⁷¹As in the p3/2–f5/2–p1/2 shell model with a Gaussian force, spin 5/2

⁷¹As is modelled as five protons and ten neutrons outside an inert ⁵⁶Ni core, in the finite basis of the orbits 1p3/2, 0f5/2 and 1p1/2 at ε = 0, 0.8 and 1.1 MeV. They interact only through the force v exp(−r₁₂²/(0.8 b)²), for oscillator orbitals of length b, with v = −40, −40, 0 and 0 MeV in triplet-even, singlet-even, triplet-odd and singlet-odd states. Bound E, the lowest of the 1,219 levels with spin I = 5/2.

Bounds are rounded outwards (lower ones down, upper ones up). Gaps come from the printed numbers, and each set of other percentages is rounded to sum to 100%, counting any unlisted rest.

Diagonal elements of the interaction V, in MeV:
p3/2–p3/2, J = 0…3: −1.57, −0.97, −0.46, −1.38
p3/2–f5/2, J = 1…4: −1.70, −0.80, −0.52, −0.80 (T = 0) and 0, −0.16, −0.06, −0.63 (T = 1)
p3/2–p1/2, J = 1, 2: −1.65, −1.38 (T = 0) and 0, −0.92 (T = 1)
f5/2–f5/2, J = 0…5: −1.43, −0.97, −0.47, −0.65, −0.20, −1.35
f5/2–p1/2, J = 2, 3: −0.49, −1.12 (T = 0) and −0.57, −0.05 (T = 1)
p1/2–p1/2, J = 0, 1: −0.78, −1.11
Between J = 0 pairs in p3/2, f5/2, p1/2, V ≈ [−1.57, −0.59, −1.11; −0.59, −1.43, −0.42; −1.11, −0.42, −0.78].

Average over all determinants of protons (p3/2)⁴ (f5/2)¹, neutrons (p3/2)⁴ (f5/2)⁶. Pair counts times means of the unrounded V, isospin 0 then 1, are 10·(−1.2597) + 18·(−0.6453) for p3/2–p3/2, 14·(−0.8329) + 42·(−0.2884) for p3/2–f5/2 and 3.5·(−1.0633) + 17.5·(−0.3750) for f5/2–f5/2. With Σε = 5.6, this centroid, taken without regard to spin, is −52.67.

H is the sum over 105 pairs of V + (ε₁ + ε₂)/14, whose lowest eigenvalues, with their (J, T), are at least −2.684 (0, 1), −2.447 (1, 0), −2.151 (1, 0), −1.573 (2, 0) and −1.563 (3, 0). So E ≥ 105·(−2.684) ≥ −281.82. By Sasaki's bound one pair state holds at most (15 − 1)/2 = 7 pairs, so filling the multiplets gives E ≥ 21·(−2.684) + 21·(−2.447) + 21·(−2.151) + 35·(−1.573) + 7·(−1.563) ≥ −218.92.

Minimizing ⟨H⟩ over two-body density matrices that obey necessary conditions gives a lower bound. Coupled to good angular momentum, the matrix has 63 entries, with ⟨I²⟩ = 35/4 (which fixes the spin only on average) and ⟨T²⟩ ≥ 35/4. D, Q and G require ⟨O†O⟩ ≥ 0 for O = aa, a†a† and a†a, and T1 and T2 require ⟨O†O + OO†⟩ ≥ 0 for a†a†a† and a†a†a, in blocks labelled by the rank and isospin of O. Where a row's optimum clearly violates a block not yet imposed, one is named. The last row gives up isospin averaging, to fix exactly Z = 5 valence protons.
conditions | blocks, largest size | E ≥ | gap | violated eigenvalue | time
D | 10, 5 | −225.91 | 2047% | G(1, 0): −15 | 20 ms
DQ | 20, 5 | −105.64 | 556% | G(1, 0): −3.5 | 30 ms
DG | 22, 8 | −67.70 | 86% | Q(2, 0): −0.26 | 40 ms
DQG | 32, 8 | −65.86 | 63% | T2(3/2, 1/2): −0.20 | 50 ms
+T1 | 45, 22 | −64.85 | 51% | T2(5/2, 1/2): −0.13 | 0.1 s
+T2 | 60, 66 | −63.20 | 30% | – | 0.8 s
+sharp Z | 64, 130 | −61.91 | 14% | – | 13 s
From above, diagonalization (4,882 states, 0.7 s) gives −60.74. So −61.91 ≤ E ≤ −60.74 MeV, with the lower bound from the +sharp Z row, whose own certificate isn't printed. Gaps to that upper bound are shares of 8.07 MeV, the trial state's gain below the centroid.

In the trial state, the DQG certificate's squares make up its gap of 5.12 MeV (G 76%, Q 18%, D 6%). Of its 12 G blocks, these matter most. Listed, from unrounded values, are the lowest eigenvalue at the DQ optimum, the MeV lost if the block is dropped, its squares' value in the trial state, and the main transitions in its leading square.
block | eigenvalue | loss | value | transitions
(1, 0) | −3.50 | 3.6 | 0.46 | 51% p3/2→p3/2, 20% p1/2→p3/2, 14% f5/2→p3/2
(3, 0) | −2.35 | 2.3 | 0.70 | 52% f5/2→f5/2, 34% f5/2→p1/2, 8% f5/2→p3/2
(1, 1) | −0.90 | 1.0 | 2.17 | 27% p3/2→p3/2, 22% f5/2→f5/2, 21% p1/2→p3/2
(2, 0) | −2.87 | 1.0 | 0.40 | 46% f5/2→p3/2, 27% f5/2→p1/2, 7% p1/2→p3/2
(2, 1) | −0.65 | 0.049 | 0.17 | 31% p1/2→p3/2, 27% f5/2→p1/2, 15% p3/2→p3/2

The orbits' occupations (uncertified), and the number of pairs in the fullest J = 0 isotriplet:
optimum | p3/2 | f5/2 | p1/2 | pairs
DQ | 4.72 | 8.28 | 2.00 | 23.81
DQG | 6.82 | 5.07 | 3.11 | 3.20
+T1 | 6.65 | 5.43 | 2.92 | 3.28
+T2 | 7.41 | 4.22 | 3.37 | 2.94
diagonalization | 7.76 | 4.31 | 2.94 | 2.87

The lowest level of each of these spins, with the same H, has these two lower bounds and upper bound:
I | DQG | +T2, proton number fixed exactly | E ≤
1/2 | −66.13 | −62.28 | −61.73
3/2 | −66.04 | −62.16 | −60.96
5/2 | −65.86 | −61.91 | −60.74
7/2 | −65.60 | −61.53 | −60.30
9/2 | −65.26 | −61.00 | −60.27
11/2 | −64.83 | −60.31 | −59.19
13/2 | −64.31 | −59.43 | −58.33
These figures can't order I = 3/2 or 5/2 against I = 1/2. Above the I = 1/2 level, I = 7/2 lies at 0.20 to 1.98, I = 9/2 lies at 0.73 to 2.01 and I = 11/2 lies at 1.42 to 3.09 MeV, and I = 13/2 lies above it too. A mixture of the I = 1/2 and 9/2 trial states has the same ⟨I²⟩ as I = 5/2 and an energy of at most −61.24, so no further positivity condition could lift that spin's bound above that energy.